Boundary terms in a cluster bound for the periodic Anderson model on the chain at n = 15/8

Spin-½ electrons move on an infinite one-dimensional lattice. Each site i also has a second orbital, labelled i′. The bonds are j–(j+1). Each site has two bonds.

  H = −Σ_bonds t T_ij + Σ_sites [U₂ d_i′ + ε′ n_i′ − v T_ii′],

with T_ij = Σ_σ (c†_iσ c_jσ + h.c.), n_i = n_i↑ + n_i↓ and d_i = n_i↑ n_i↓. Here t = 1, U₂ = 2, ε′ = −1 and v = 0.75. There are n = 15/8 electrons per site, and e is the ground-state energy per site.

Take 3 consecutive sites, numbered 1 to 3. Which equalities between the means of equivalent operators raise its lower bound on e most, once the weights of H's own terms are optimized?

Bounds are rounded outwards (lower ones down, upper ones up). Gaps and percentages come from the printed numbers.

Averaging a ground state over the lattice's symmetries keeps its energy and gives equivalent terms equal means. So if a cluster operator h has the same total coefficient, for each type of term, as one cell of H − μ Σ (n_i + n_i′), then e − 1.875μ = ⟨h⟩, which is at least the lowest level λ of h over all sectors of particle number and Sᶻ. Each bound has its own best μ, and a cluster's means refer to a mixture of the lowest states of h with the right density. The cluster has the bonds 12 23. Equal weights give
  h = −0.25(T_11′ + T_22′ + T_33′) − 0.5(T_12 + T_23) + (2/3)(d_1′ + d_2′ + d_3′) − (1/3)(n_1′ + n_2′ + n_3′) − μ[(1/3)(n_1 + n_1′ + n_2 + n_2′ + n_3 + n_3′)],
and e ≥ −2.8537 at μ ≈ −0.37. The largest sector has 400 states. Some of the means that should agree are (uncertified)
  d_1′ 0.097, d_2′ 0.050;
  n_1′ 0.925, n_2′ 0.964;
  T_11′ 1.280, T_22′ 0.727;
  n_1 0.923, n_2 0.964.
The optimized weights, at μ = −0.27, round to
  h = −0.1(T_11′ + T_33′)/2 − 0.65 T_22′ − (T_12 + T_23)/2 + 0.35(d_1′ + d_3′)/2 + 1.65 d_2′ − 0.12(n_1′ + n_3′)/2 − 0.61 n_2′ + 0.07(n_1 + n_3)/2 + 0.2 n_2.
With 0, 1, 2, … electrons the lowest levels are about 0.00, −1.10, −1.98, −2.12, −2.20, −2.254, −2.254, −2.19, −2.06, −1.92, −1.59, −0.41, 1.08. The proved minimum gives e ≥ −2.2542 − 0.27 × 1.875 ≥ −2.7605. Keeping more decimals of the minimum gives −2.7604.

Upper bounds come from trial states. Uncorrelated sites, filled at random so as to minimize just the on-site terms, have energy about −1.9962. A Hartree–Fock state in a quadrupled cell (local spins up to 0.38 per orbital, a net spin of 0.07 per site, orbital occupations that differ by up to 0.09 on equivalent sites) gives e ≤ −2.5658. Matrix-product states of bond dimension 16, 40 and 100 give e ≤ −2.6216, −2.6315 and −2.6325. A gap is the distance from a lower bound to −2.6325, relative to the energy −1.9962 + 2.6325 = 0.6363 gained over the uncorrelated sites.

If operators F and G are equivalent in the lattice, a multiple of F − G may be added to h, and the best one forces ⟨F⟩ = ⟨G⟩. Below, operators are averaged over the permutations generated by (1 3). We write S_i for the spin at i, X_ij = Σ_σ (c†_iσ c_jσ + h.c.) n_i,−σ, Y_ij = Σ_σ (c†_iσ c_jσ + h.c.)(n_i,−σ − n_j,−σ)², S_ij = ½ c†_i σ c_j + h.c. (σ being the Pauli matrices) and R_kij = c†_k↑ c†_k↓ (c_i↓ c_j↑ + c_j↓ c_i↑) + h.c. For the five types of operator whose means disagree most, among simple ones on up to three orbitals, imposing just the most violated relation gives
  X_2′1 − X_1′2, with mean 0.143: e ≥ −2.7374;
  S_1′·S_12′ − S_2′·S_1′2, with mean 0.103: e ≥ −2.7555;
  X_12′ − X_21′, with mean 0.086: e ≥ −2.7553;
  n_1 S_2·S_2′ − n_2 S_1·S_1′, with mean 0.076: e ≥ −2.7473;
  S_2·S_2′ − S_1·S_1′, with mean 0.072: e ≥ −2.7471.
Each step below makes such trials and keeps the best, reoptimizing all coefficients.
step | F | G | ⟨F⟩, ⟨G⟩ before | both after | lower bound | its rise as a share of the starting gap
1 | X_2′1 | X_1′2 | 0.188, 0.045 | 0.159 | −2.7374 | 18%
2 | T_1′2 | T_12′ | 0.127, −0.008 | 0.014 | −2.7272 | 8.0%
3 | n_2 T_12′ | n_1 T_1′2 | −0.255, −0.308 | −0.261 | −2.7238 | 2.7%
4 | S_1′·S_12 | S_2′·S_12 | 0.018, −0.032 | −0.025 | −2.7201 | 2.9%
5 | n_1′ S_1·S_2′ | n_2′ S_1′·S_2 | 0.050, 0.014 | 0.015 | −2.7193 | 0.6%
6 | R_11′2 | R_212′ | 0.297, 0.277 | 0.281 | −2.7185 | 0.6%
7 | X_21′ | X_12′ | 0.022, 0.005 | 0.021 | −2.7182 | 0.2%
8 | R_11′2′ | R_21′2′ | 0.015, −0.006 | −0.005 | −2.7180 | 0.2%
9 | Y_1′2 | Y_12′ | 0.025, 0.015 | 0.022 | −2.7178 | 0.2%
10 | X_1′2′ | X_2′1′ | −0.138, −0.160 | −0.149 | −2.7177 | 0.1%
11 | n_1′ d_2 | n_2′ d_1 | 0.187, 0.181 | 0.186 | −2.7175 | 0.2%
12 | S_2′·S_1′2 | S_1′·S_12′ | 0.153, 0.141 | 0.146 | −2.7175 | 0%

At step 3 the largest mismatch, 0.065 between Y_11′ and Y_22′, would have gained 0.0019, against 0.0034 for the one kept.

Optimizing the weights of H's terms imposes 4 relations and gives −2.7604. Whole families (on any orbitals, primed or not), with P_ij = c†_i↑ c†_i↓ c_j↓ c_j↑ + h.c., add to that:
family | more relations | lower bound | share of that gap closed
+ X_ij | 6 | −2.7334 | 21%
+ n_k S_i·S_j | 6 | −2.7426 | 14%
+ d_k S_i·S_j | 6 | −2.7446 | 12%
+ S_i·S_j | 2 | −2.7450 | 12%
+ d_k T_ij | 6 | −2.7488 | 9.1%
+ P_ij | 2 | −2.7512 | 7.2%
+ S_k·S_ij | 6 | −2.7527 | 6.0%
+ n_i d_j | 6 | −2.7528 | 5.9%
+ d_i d_j | 2 | −2.7532 | 5.6%
+ n_i n_j | 2 | −2.7532 | 5.6%
+ n_k n_i n_j | 2 | −2.7554 | 3.9%
+ Y_ij | 2 | −2.7561 | 3.4%
+ d_i | 1 | −2.7581 | 1.8%
+ n_k T_ij | 6 | −2.7585 | 1.5%
+ R_kij | 6 | −2.7586 | 1.4%
+ the families on up to two orbitals together | 24 | −2.7224 | 30%
+ the families on up to three orbitals together | 62 | −2.7156 | 35%
The first eight families' largest mismatches at the optimized weights are X_2′1 0.188 against X_1′2 0.045; n_1 S_2·S_2′ −0.127 against n_2 S_1·S_1′ −0.203; d_1 S_2·S_2′ −0.008 against d_2 S_1·S_1′ −0.042; S_2·S_2′ −0.149 against S_1·S_1′ −0.221; d_2 T_11′ 0.196 against d_1 T_22′ 0.143; P_1′2 −0.002 against P_12′ −0.028; S_1′·S_12′ 0.219 against S_2′·S_1′2 0.116; n_1′ d_2 0.194 against n_2′ d_1 0.160.
The family T_ij, with one relation, gains next to nothing alone and has no row. The last row took 6 s from a warm start, and the twelve chosen relations reach 96% of its gain over their starting point.

The gap 0.0831 of the best bound splits among the terms of H by the difference of their uncertified means:
term | coefficient per site | mean in the bound | in the best trial state | part of the gap
d_i′ | 2 | 0.06849 | 0.08991 | 0.0428
n_i′ | −1 | 0.96414 | 0.93725 | 0.0269
T_ii′ | −0.75 | 0.98068 | 1.18254 | −0.1514
T_ij | −1 | 1.15283 | 0.98822 | 0.1646
These approximate parts add up to 0.0829.

Result: −2.7156 ≤ e ≤ −2.6325, a gap of 13%. The lower bound comes from adding the families on up to three orbitals together, by a separate certificate that is not shown. The best mean-field energy found, −2.5658, is too high by 0.0667 to 0.1498.